Zero-point energy of ¹⁰⁷Ag³²S from local energies

The ²Π state of ¹⁰⁷Ag³²S, not rotating and with electron spin ignored, is modelled in cm⁻¹ on the whole line by

H = −1.342 d²/dx² + V, V = 19060y² + 400y³ + 1400y⁴, y = 1 − e⁻ˣ < 1.

Here x = 1.4(r − 2.316) for a bond length r in Å, and the reduced mass 24.612 u gives the kinetic coefficient K = 1.342. V was fitted to CCSD(T)/def2-TZVPP energies from 2.08 to 2.67 Å (rms error 1 cm⁻¹ about its unrounded minimum) and made to keep a single well outside that range; the rounded numbers define H.

Enclose the lowest eigenvalue E₀, and test the spectroscopic formulas for ¹⁰⁷Ag³²S against it. All claims are about this model, not about experiment.

Bounds, including any figure marked "at least", are rounded outwards (lower ones down, upper ones up). Slacks and percentages come from the printed numbers.

Expanding, V = 19060(x² − 0.979x³ + 0.6253x⁴ + …). Perturbation theory then gives levels Y₀₀ + ωₑ(v + ½) − ωₑxₑ(v + ½)², with ωₑ = 2√(1.342·19060) = 319.865722, ωₑxₑ = 1.153003 and Dunham's constant Y₀₀ = 0.033315.

A Morse curve D(y − η)² has levels (2v + 1)√(KD)(1 − η) − K(v + ½)². With D = 19044.7 and η = −5×10⁻⁵, V minus that curve is about −4.761×10⁻⁵ − 1.904y + 15.3y² + 400y³ + 1400y⁴, which is at least −0.032 (lowest at y = 0.028). So

E₀ ≥ √(1.342·19044.7)·1.00005 − 1.342/4 − 0.032 ≥ 159.50.

For A = d/dx + W(y), H = K A†A + U with U = V − KW² + K(1 − y)dW/dy, so E₀ ≥ min U. A linear W repeats the Morse comparison. A term wy² in W would cancel the 400y³ at w ≈ 1.25, and keeps U bounded below for |w| < √(1400/1.342) = 32.3. Take

W = −0.4895 + 119.21y + 1.25y²,
U ≈ 159.6583 − 0.004576y − 12.91y² + 0.05045y³ + 1398y⁴.

U has minima 159.6288 at y = −0.068 and 159.6282 at y = 0.068, so E₀ ≥ 159.628. That removes 72% of the Morse bound's slack. It is still 0.050 under the best upper bound below, 159.6776651. In an uncertified grid solution the discarded K⟨A†A⟩ accounts for 3.9×10⁻⁵ cm⁻¹, and the rest is the mean of U above the bound.

From above, take φ = exp(−118.82x − 119.3e⁻ˣ). Integrating by parts, 238.6⟨yⁿ⁺¹⟩ = (0.96 − n)⟨yⁿ⟩ + n⟨yⁿ⁻¹⟩, so ⟨y⟩ = 0.004023, ⟨y²⟩ = 0.0041904403, ⟨y³⟩ = 1.546×10⁻⁵ and ⟨y⁴⟩ = 5.2556×10⁻⁵. The kinetic energy is 1.342·118.82/2, and

E₀ ≤ ⟨H⟩ ≈ 79.728220 + 79.869793 + 0.006184 + 0.073578, at most 159.67778.

The local energy Hφ/φ ≈ 159.791 − 6.404y − 40y² + 400y³ + 1400y⁴ has variance σ² = 0.083017. Also V ≥ 19070(y + 0.0002)² − 1, which puts E₁ above 476. Temple's inequality, E₀ ≥ ⟨H⟩ − σ²/(E₁ − ⟨H⟩), then lowers ⟨H⟩ by 0.083017/(476 − 159.67778) ≈ 0.000262, to E₀ ≥ 159.67751.

Now multiply φ by a polynomial F(y). Any positive ψ gives Barta's bound E₀ ≥ min Hψ/ψ, which is the factorization with W = −ψ′/ψ; a linear program chooses F for it. Temple's bound uses the F of lowest energy (Ritz's). Each slack is the distance below 159.6776651, relative to the anharmonic shift |E₀ − ωₑ/2| = 0.255.

degree ≤ | Barta | slack | Temple | slack | Ritz (upper) | time
0 | 158.10 | 619% | 159.67751 | 0.061% | 159.67778 | 200 ms
2 | 159.53 | 58% | 159.67752 | 0.057% | 159.677736 | 400 ms
4 | 159.616 | 24% | 159.6776638 | 0.00051% | 159.6776654 | 500 ms
6 | 159.6754 | 0.89% | 159.6776650 | 3.9×10⁻⁵% | 159.6776651 | 700 ms
8 | 159.677615 | 0.020% | 159.6776650 | 3.9×10⁻⁵% | 159.6776651 | 1.2 s

Barta's certificate for degree ≤ 6 is F = 1 + 0.009842y + 0.04336y² − 0.3763y³ − 1.388y⁴ − 0.94y⁵ + 1.66y⁶. Its local energy dips to 159.67550 at y = −0.128, 159.67547 at y = −0.010 and 159.67547 at y = 0.098, while φ has an rms width of 0.065 in y. Sturm's theorem shows that neither F nor (H − 159.6754)(Fφ)/φ has a root with y ≤ 1.

Barta's bound passes Temple's for φ alone at degree 8. For ¹⁰⁷Ag³²S the best enclosure is 159.6776650 ≤ E₀ ≤ 159.6776651 cm⁻¹. Hence ωₑ/2 = 159.933 is too high by at least 0.25, ωₑ/2 − ωₑxₑ/4 = 159.6446 is too low by at least 0.033 and ωₑ/2 − ωₑxₑ/4 + Y₀₀ = 159.677925 is too high by at least 0.00025.

Gaps and ratios use the printed bounds unless stated. Intermediate decimals and uncertified values are each rounded from full precision. The final lower bound is the table's at degree 6, and the worked certificates are lower rungs.